Replacing the long-range repulsion in an acyclic C₁₁H₁₃ radical by a short-range lower bound

The molecule is C₁₁H₁₃, with the SMILES [CH2]C(=C)C=CC=CC(=C)C=C. Its 11 carbons, numbered in that order, have one π orbital each, and the 10 bonds are 1–2–3, 4–5–6–7–8–9, 10–11, 2–4 and 8–10. The Hamiltonian is H = −t Σ hᵢⱼ + U Σ nᵢ↑nᵢ↓ + Σ Vᵢⱼ(nᵢ − 1)(nⱼ − 1), where hᵢⱼ = Σσ (c†ᵢσ cⱼσ + h.c.) hops along a bond. Here t = 2.4 eV and U = 11.26 eV. The geometry is idealized as flat, with bonds of 1.4 Å and 120° angles; 1–2–4–5, 2–4–5–6, 4–5–6–7, 5–6–7–8, 6–7–8–10 and 7–8–10–11 are trans. The last sum has each pair of atoms once. At r Å apart, Vᵢⱼ is Ohno's form U/√(1 + (Ur/14.4)²) rounded to 0.01 eV, which at the shortest distances gives 7.59 eV at 1.40 Å, 5.25 eV at 2.425 Å and 4.68 eV at 2.80 Å.

E₀ is the lowest energy of this finite Pariser–Parr–Pople model with 11 π electrons. How much of the repulsion can a short-range model keep, while staying below it as an operator?

Bounds are rounded outwards (lower ones down, upper ones up), and the uniform repulsion W is rounded down. Errors come from the printed numbers.

Up to one-body terms the repulsion is ½Σᵢⱼ Vᵢⱼnᵢnⱼ, with Vᵢᵢ = U. Some of its rows are:
atom 1: 11.26, 7.59, 5.25, 5.25, 3.67, 2.87, 2.31, 1.95, 1.92, 1.67, 1.47
atom 2: 7.59, 11.26, 7.59, 7.59, 5.25, 3.67, 2.87, 2.31, 2.20, 1.95, 1.67
atom 3: 5.25, 7.59, 11.26, 5.25, 4.68, 3.28, 2.77, 2.20, 2.02, 1.92, 1.63
atom 4: 5.25, 7.59, 5.25, 11.26, 7.59, 5.25, 3.67, 2.87, 2.77, 2.31, 1.95
atom 5: 3.67, 5.25, 4.68, 7.59, 11.26, 7.59, 5.25, 3.67, 3.28, 2.87, 2.31
atom 6: 2.87, 3.67, 3.28, 5.25, 7.59, 11.26, 7.59, 5.25, 4.68, 3.67, 2.87

Put xᵢ = nᵢ − 1, so that Σxᵢ = 0; all eigenvalues below are on such neutral vectors. If V − W is positive semidefinite on them, dropping ½x·(V − W)x can only lower the energy. This is Onsager's argument, and it leaves the repulsion W and a one-body potential. The simpler model's ground state, tried in the full H, also gives an upper bound. A uniform on-site W can be as large as V's least eigenvalue, 2.005 eV, whose charge pattern is (0.05, −0.16, 0.10, 0.14, −0.17, 0.29, −0.41, 0.65, −0.30, −0.36, 0.17). With W = 2 eV, the dropped term's mean in H's numerical ground state is spread over V's eigenvectors as follows.

eigenvalue v | ⟨x²⟩ along it | ½(v − 2)⟨x²⟩
2.005 | 0.6978 | 0.002
2.133 | 0.6289 | 0.042
2.661 | 0.5715 | 0.189
3.400 | 0.5224 | 0.366
4.674 | 0.4592 | 0.614
5.953 | 0.2448 | 0.484
6.124 | 0.2538 | 0.523
7.833 | 0.1439 | 0.420
12.680 | 0.0835 | 0.446
23.692 | 0.0343 | 0.372

A small semidefinite program then chooses, for each of three ranges, a W that is positive semidefinite on neutral vectors and makes that mean nearly least, and V − W ⪰ 0 is checked exactly after rounding. The table has each entry where some W isn't 0.

atom or pair | V | W on-site | W up to one bond | W up to two bonds
1 | 11.26 | 6.10 | 4.56 | 9.16
2 | 11.26 | 0.51 | 5.20 | 7.21
3 | 11.26 | 4.76 | 6.45 | 7.62
4 | 11.26 | 3.11 | 3.80 | 6.63
5 | 11.26 | 1.55 | 2.90 | 4.97
6 | 11.26 | 1.72 | 4.39 | 5.42
7 | 11.26 | 3.24 | 3.63 | 5.72
8 | 11.26 | −0.03 | 3.90 | 5.45
9 | 11.26 | 4.00 | 5.32 | 5.27
10 | 11.26 | 2.37 | 5.14 | 6.40
11 | 11.26 | 3.87 | 6.77 | 6.86
1–2 | 7.59 | 0 | 1.71 | 4.62
2–3 | 7.59 | 0 | 2.23 | 3.91
2–4 | 7.59 | 0 | 1.52 | 3.44
4–5 | 7.59 | 0 | 0.46 | 2.30
5–6 | 7.59 | 0 | 1.11 | 2.37
6–7 | 7.59 | 0 | 1.20 | 2.23
7–8 | 7.59 | 0 | 1.22 | 2.21
8–9 | 7.59 | 0 | 1.07 | 1.83
8–10 | 7.59 | 0 | 1.36 | 2.53
10–11 | 7.59 | 0 | 2.69 | 3.09
1–3 | 5.25 | 0 | 0 | 2.65
1–4 | 5.25 | 0 | 0 | 2.13
2–5 | 5.25 | 0 | 0 | 0.46
3–4 | 5.25 | 0 | 0 | 1.32
4–6 | 5.25 | 0 | 0 | 0.91
5–7 | 5.25 | 0 | 0 | 0.72
6–8 | 5.25 | 0 | 0 | 0.38
7–9 | 5.25 | 0 | 0 | −0.02
7–10 | 5.25 | 0 | 0 | 0.85
8–11 | 5.25 | 0 | 0 | 0.85
9–10 | 5.25 | 0 | 0 | 0.05

Each interacting model's energy is certified by Barta's inequality in Lieb's cone of spin-reflection-positive states, in about 3.6 s. The best determinant found gives −19.953 eV, which is 1.489 eV above the last row's upper bound. Errors are measured from that bound, as shares of this correlation energy.

W | largest eigenvalue of V − W | dropped term's mean in H's state | Σ⟨nᵢ↑nᵢ↓⟩ in the simpler model | E₀ ≥ | E₀ ≤ | lower bound's error
none (Hartree) | 23.69 | 7.097 | 2.62 | −30.414 | −19.226 | 603%
uniform on-site | 21.69 | 3.458 | 2.22 | −25.566 | −20.556 | 277%
on-site | 21.04 | 2.472 | 2.05 | −24.361 | −20.843 | 196%
up to one bond | 15.99 | 1.202 | 1.96 | −22.801 | −21.238 | 91%
up to two bonds | 10.31 | 0.508 | 1.88 | −21.985 | −21.401 | 36%
all of V | 0.00 | 0.000 | 1.82 | −21.443 | −21.442 | –

Cutting V off in the fluctuations x, while keeping the one-body potential, isn't safe. Taking U alone or U and the bonds' Vᵢⱼ as W leaves least eigenvalues of −9.26 and −10.41 eV in V − W, and gives energies of about −12.289 and −24.309 eV, the first of which is above E₀.